Bounds on the magnetization of the extended Hubbard model of poly(m-phenylene)

An infinite chain of C6H4 units is modelled by one π orbital on each of the sites A, B, C, D, E, F (carbon). Each cell's bonds, with the far end's cell offset in brackets, are of four types:
  α: A–B, B–C, with t = 2.4
  β: A–F, C–D, with t = 2.4
  γ: D–E, E–F, with t = 2.4
  δ: C–A(1), with t = 2.2
Coordination numbers are 3 for A and C, and 2 for B, D, E and F.

  H = Σ_bonds [−t T_ij + V q_i q_j] + Σ_sites (U/2) q_i²,

with T_ij = Σ_σ (c†_iσ c_jσ + h.c.) and q_i = n_i − 1. Here V = 3 and U = 8. Energies are in eV. There is n = 1 electron per site. Let m be twice the total Sᶻ per site, and e(m) the lowest energy per site at that m. How large can m be in a ground state, with and without a field term −b m?

Bounds are rounded outwards (lower ones down, upper ones up), the lines' intercepts down and trial values Φ up. Percentages come from the printed numbers, and the percentage of saturation is rounded up.

Lower bounds come from Anderson's argument. In a symmetry-averaged state equivalent terms have equal means, so one cell of H − 2bSᶻ has the same mean as any cluster operator h with the same total coefficient for each type of term. That mean is at least the lowest level of h over all particle numbers, or the sum of these if several clusters share h. The equivalent sites are A ~ C and D ~ F. The coefficients are optimized on the sites B0 C0 D0 A1 (I) and A0 D0 E0 F0 (II), and then on A0 B0 C0 D0 E0 F0 A1, there with T_ij and S_i·S_j allowed on further pairs (S_i the spin at i), in 5 s a point. Sites are named by position, so B1 is site B of cell 1. Upper bounds are from matrix-product states of bond dimension up to 56. The gap between the two is given relative to the energy 2.212 that the lowest trial state gains over uncorrelated sites, filled at random so as to minimize just the on-site terms. These have energy 0.

At m = 1/6, with sites numbered from 1 as listed, the coefficients on four sites, at b = 0.93, round to
  h on I = −4.8 T_12 − 3.04 T_23 − 2.2 T_24 + 7.97 q_2² + 0.32 q_4² + 4 q_1² + 1.02 q_3² + 6 q_1 q_2 + 4.6 q_2 q_3 + 3 q_2 q_4 − 2.61 Sᶻ_2 + 0.06 Sᶻ_4 − 1.86 Sᶻ_1 + 0.26 Sᶻ_3.
  h on II = −1.76 T_14 − 1.83 T_23 − 2.97 T_34 − 0.29 q_1² + 1.07 q_2² + 5.91 q_4² + 4 q_3² + 1.4 q_1 q_4 + 1.48 q_2 q_3 + 4.52 q_3 q_4 − 1.17 Sᶻ_1 − 1.22 Sᶻ_2 − 2.76 Sᶻ_4 − 1.86 Sᶻ_3.
With 0, 1, 2, … electrons the lowest levels are about 26.91, 1.73, −9.24, −9.463, −9.467, −9.463, −9.24, 1.73, 26.91 on I; 18.09, 2.60, −4.09, −6.442, −6.445, −6.442, −4.09, 2.60, 18.09 on II. The proved minima give e ≥ [−9.4672 − 6.4454 + 0.93]/6 ≥ −2.498. A separate certificate, not shown, has less rounded coefficients, and its own minima over all particle numbers give −2.496.

At m = 5/6, the coefficients on four sites, at b = 3.93, round to
  h on I = −4.8 T_12 − 0.79 T_23 − 2.2 T_24 + 8.98 q_2² − 0.98 q_4² + 4 q_1² + 2.26 q_3² + 6 q_1 q_2 + 9.31 q_2 q_3 + 3 q_2 q_4 − 9.54 Sᶻ_2 − 2.86 Sᶻ_4 − 7.86 Sᶻ_1 − 1.56 Sᶻ_3.
  h on II = −4.01 T_14 − 0.99 T_23 − 3.81 T_34 + 0.45 q_2² + 5.29 q_4² + 4 q_3² − 3.31 q_1 q_4 + 2.71 q_2 q_3 + 3.29 q_3 q_4 − 3.32 Sᶻ_1 − 1.27 Sᶻ_2 − 12.89 Sᶻ_4 − 7.86 Sᶻ_3.
The levels are about 32.57, −0.86, −9.89, −10.915, −10.916, −10.915, −9.89, −0.86, 32.57 on I; 12.43, −4.73, −11.65, −12.672, −12.675, −12.672, −11.65, −4.73, 12.43 on II. The proved minima give e ≥ [−10.9156 − 12.6751 + 3.93 × 5]/6 ≥ −0.657. A separate certificate with less rounded coefficients gives −0.656.

The table's other lower bounds, including all those on 7 sites, come from separate certificates that are not shown. Unless stated otherwise, what follows uses the better lower bound in each row. Full polarization is m = 1. Each certificate holds at every m, as a line of slope b below e(m).
m | lower bound, 4 sites | lower bound, 7 sites | upper bound | gap | the better bound's line
0 | −2.555 | −2.263 | −2.212 | 2.3% | −2.263
1/6 | −2.496 | −2.170 | −1.989 | 8.2% | −2.392 + 1.33m
1/3 | −2.260 | −1.881 | −1.736 | 6.6% | −2.524 + 1.927m
1/2 | −1.905 | −1.547 | −1.411 | 6.1% | −2.597 + 2.1m
2/3 | −1.312 | −1.128 | −1.026 | 4.6% | −2.977 + 2.773m
5/6 | −0.656 | −0.592 | −0.540 | 2.4% | −3.551 + 3.55m
The fully polarized state is a single product state, with e(1) = 0 exactly.

Without a field, no line may lie above a trial energy at the ground state's m. Here the state with m = 0 reaches −2.212, so m ≤ (−2.212 + 2.392)/1.33 ≤ 0.14. That is 14% of saturation at most. By convexity and spin reversal e(0) is the minimum, so full polarization costs at least 0.000 + 2.212 = 2.212 and at most 0.000 + 2.263 = 2.263 eV per site. To beat the state with m = 5/6, saturation needs b ≥ (0.000 + 0.540)/(1/6) ≥ 3.240.

In a field, m minimizes e − bm. A line a + sm and a trial value Φ of e − bm then require a + (s − b)m ≤ Φ.
  At b = 0.7 the state with m = 0 reaches −2.212, so m ≤ (−2.212 + 2.524)/(1.927 − 0.7) ≤ 0.26.
  At b = 1.4 the state with m = 1/6 reaches −2.222, so m ≤ (−2.222 + 2.597)/(2.1 − 1.4) ≤ 0.54.
  At b = 2.1 the state with m = 1/2 reaches −2.461, so m ≥ (−2.461 + 2.263)/(0 − 2.1) ≥ 0.09 and m ≤ (−2.461 + 3.551)/(3.55 − 2.1) ≤ 0.76.
  At b = 2.8 the state with m = 2/3 reaches −2.892, so m ≥ (−2.892 + 2.524)/(1.927 − 2.8) ≥ 0.42 and m ≤ (−2.892 + 3.551)/(3.55 − 2.8) ≤ 0.88.

Convexity also brackets the field that holds a given m between chords:
  m = 1/6: b ≥ (−2.170 + 2.212)/(1/6) ≥ 0.25 and b ≤ (−1.411 + 2.170)/(1/3) ≤ 2.28
  m = 1/3: b ≥ (−1.881 + 2.212)/(1/3) ≥ 0.99 and b ≤ (−1.026 + 1.881)/(1/3) ≤ 2.57
  m = 1/2: b ≥ (−1.547 + 2.212)/0.5 ≥ 1.33 and b ≤ (−0.540 + 1.547)/(1/3) ≤ 3.03
  m = 2/3: b ≥ (−1.128 + 1.736)/(1/3) ≥ 1.82 and b ≤ (0.000 + 1.128)/(1/3) ≤ 3.39
  m = 5/6: b ≥ (−0.592 + 1.026)/(1/6) ≥ 2.60 and b ≤ (0.000 + 0.592)/(1/6) ≤ 3.56